Free energy of the Ising antiferromagnet in a field on a two-dimensional net with coordination 4, 5 and 6

The infinite net has sites A, B, C and D in each cell (x,y). The bonds are A–A(0,1), A–B(−1,0), A–C, A–C(0,−1), B–B(0,1), B–D, B–D(0,−1), C–D, C–D(0,−1), D–D(0,1) and their translates, where a bare letter means cell 0. Each site has a spin + or −, and δᵢⱼ is 1 for equal spins and 0 otherwise, while uᵢ is 1 for + and 0 for −. The Boltzmann weight has a factor (2/3)^δᵢⱼ for each bond and (3/2)^uᵢ for each site. Up to a shift of the energy's zero, that is H = −ΣJσᵢσⱼ − hΣσᵢ with βJ = −0.203 and βh = 0.203. Z sums these weights on a box of N sites with free boundaries. Bound p = lim (ln Z)/N, which is −βf per site.

Bounds are rounded outwards (lower ones down, upper ones up). Gaps and percentages come from the printed numbers.

Give the states +, − independent probabilities (5/9, 4/9) on A and B; (4/7, 3/7) on C; (6/11, 5/11) on D. By Gibbs–Bogoliubov, p is at least any state's entropy plus its mean log weight, here 0.6865 + 1.2654 ln(2/3) + 0.5570 ln(3/2), so p ≥ 0.3992.

Order the sites by y, then x, then letter, and write the weight as a product of one factor W per site, which depends on that site and on a few earlier ones, its shield. Summing over the last site turns its W into a number R(shield), and so on backwards, so each site multiplies Z by between min R and max R. Moving a positive factor from some sites in one W to their translates in another leaves p unchanged, and can make R more even. Each site is numbered 0, and its shield 1, 2, … is the first k of its list, but always includes those before the semicolon, with which it interacts.
A: B(−1,0), C(0,−1), A(0,−1); D(0,−1), D(−1,0), B(0,−1), A(1,−1), C(1,−1), D(1,−1), A(−1,0)
B: D(0,−1), B(0,−1); A(1,−1), C(1,−1), A, D(1,−1), D(−1,0), B(−1,0), B(1,−1), A(2,−1)
C: A, D(0,−1); B, D(−1,0), B(−1,0), D(1,−1), A(1,−1), C(1,−1), A(−1,0), C(−1,0)
D: C, B, D(0,−1); A, D(−1,0), D(1,−1), B(−1,0), A(1,−1), C(1,−1), B(1,−1)

With nothing moved, only the sites that interact with site 0 matter.
A: W = (2/3)^(−u₀ + δ₀₁ + δ₀₂ + δ₀₃), so R(++−) = R(+−+) = R(−++) = 2×2/3 = 4/3, R(−−−) = 3/2 + 8/27 = 97/54, and otherwise R = 13/9.
B: W = (2/3)^(−u₀ + δ₀₁ + δ₀₂), so R(++) = R(+−) = R(−+) = 2/3 + 1 = 5/3, R(−−) = 3/2 + 4/9 = 35/18.
C: W = (2/3)^(−u₀ + δ₀₁ + δ₀₂), so R(++) = R(+−) = R(−+) = 2/3 + 1 = 5/3, R(−−) = 3/2 + 4/9 = 35/18.
D: W = (2/3)^(−u₀ + δ₀₁ + δ₀₂ + δ₀₃), so R(++−) = R(+−+) = R(−++) = 2×2/3 = 4/3, R(−−−) = 3/2 + 8/27 = 97/54, and otherwise R = 13/9.
Hence 4/3 × 5/3 × 5/3 × 4/3 ≤ e^(4p) ≤ 97/54 × 35/18 × 35/18 × 97/54, and 0.399 ≤ p ≤ 0.626.

At k = 2, move factors from 2,3 of A to 0,1 of C; 1,2 of B to 0,2 of D; 2,3 of D to 0,1 of B; 1,3 of D to 0,2 of C; 1 of A to 0 of B; 2 of A to 0 of C; 2 of B to 0 of B and 1 of D to 0 of C.
A: W = (2/3)^(−u₀ + δ₀₁ + δ₀₂ + δ₀₃) · (12/13)^(−u₁ + δ₂₃) · (7/6)^u₂, so R(+++) = R(++−) = R(−+−) = 14/27 + 7/6 = 91/54, R(+−+) = R(+−−) = R(−−+) = 2×13/18 = 13/9, R(−++) = 2×28/39 = 56/39, R(−−−) = 18/13 + 32/117 = 194/117.
B: W = (2/3)^(−u₀ + δ₀₁ + δ₀₂) · (14/15)^δ₁₂ · (14/13)^δ₀₁ · (12/13)^u₀ · (16/17)^(u₀ − u₂), so R(++) = 0.6185 + 0.9917 ≈ 1.610, R(+−) = 0.9356 + 0.6667 ≈ 1.602, R(−+) = 0.923 + 0.763 = 1.686, R(−−) = 1.216 + 0.447 = 1.663.
C: W = (2/3)^(−u₀ + δ₀₁ + δ₀₂) · (13/12)^δ₀₁ · (8/7)^δ₀₂ · (6/7)^u₀ · (13/14)^u₀, so R(++) = 0.657 + 1 = 1.657, R(+−) = 0.862 + 0.762 = 1.624, R(−+) = 0.910 + 0.722 = 1.632, R(−−) = 1.194 + 0.550 = 1.744.
D: W = (2/3)^(−u₀ + δ₀₁ + δ₀₂ + δ₀₃) · (15/14)^δ₀₂ · (13/14)^(−u₁ + δ₂₃) · (7/8)^δ₁₃, so R(+++) = 1.292, R(++−) = 0.769 + 0.718 = 1.487, R(+−+) = 1.301, R(+−−) = R(−−+) = 1.476, R(−++) = 0.663 + 0.619 = 1.282, R(−+−) = 1.326, R(−−−) = 1.477.
Hence, rounding outwards, 56/39 × 1.602 × 1.624 × 1.282 ≤ e^(4p) ≤ 91/54 × 1.686 × 1.745 × 1.488, and 0.391 ≤ p ≤ 0.500.

Next, arbitrary moved factors are optimized for each side separately, the lower one by a local search. The upper bound is then the Markov entropy decomposition, which replaces the entropy per site by that of a site given its shield. Gaps are relative to Δ = p − 0.3890, the gain over uniformly random states, which is 0.0539 at the midpoint of the best bounds.
k | shield states | p ≥ | p ≤ | gap/Δ | time
2 | 24 | 0.420 | 0.462 | 78% | 0.2 s
3 | 32 | 0.427 | 0.456 | 54% | 0.2 s
4 | 64 | 0.4375 | 0.4466 | 17% | 0.3 s
5 | 128 | 0.4416 | 0.4442 | 4.8% | 0.3 s
6 | 256 | 0.44244 | 0.44340 | 1.8% | 0.4 s
7 | 512 | 0.44257 | 0.44328 | 1.3% | 0.7 s
8 | 1,024 | 0.44269 | 0.44316 | 0.87% | 2 s
9 | 2,048 | 0.442905 | 0.442949 | 0.082% | 9 s
10 | 4,096 | 0.442914 | 0.442939 | 0.046% | 22 s

The Bethe approximation, 0.4494, lies 12% of Δ above the best upper bound. At k = 7, the upper bound is 0.626 with nothing moved, 0.5237 with one-site factors, 0.44403 with pairs, 0.44333 with triples and 0.44328 with four-site factors, as with all factors.

The local distribution that attains the k = 10 upper bound has, uncertified, ⟨δᵢⱼ⟩ = 0.424 and ⟨uᵢ⟩ = 0.547, against 0.506 and 0.557 in the product state. With the weight (3/2)^(uᵢ) changed to w^(uᵢ), w = 150/101 gives p ≤ 0.437503 and w = 303/200 gives p ≤ 0.448385. As p is convex in ln w, with slope ⟨uᵢ⟩, chords to p ≥ 0.442914 prove 0.5438 ≤ ⟨uᵢ⟩ ≤ 0.5499, averaged over sites.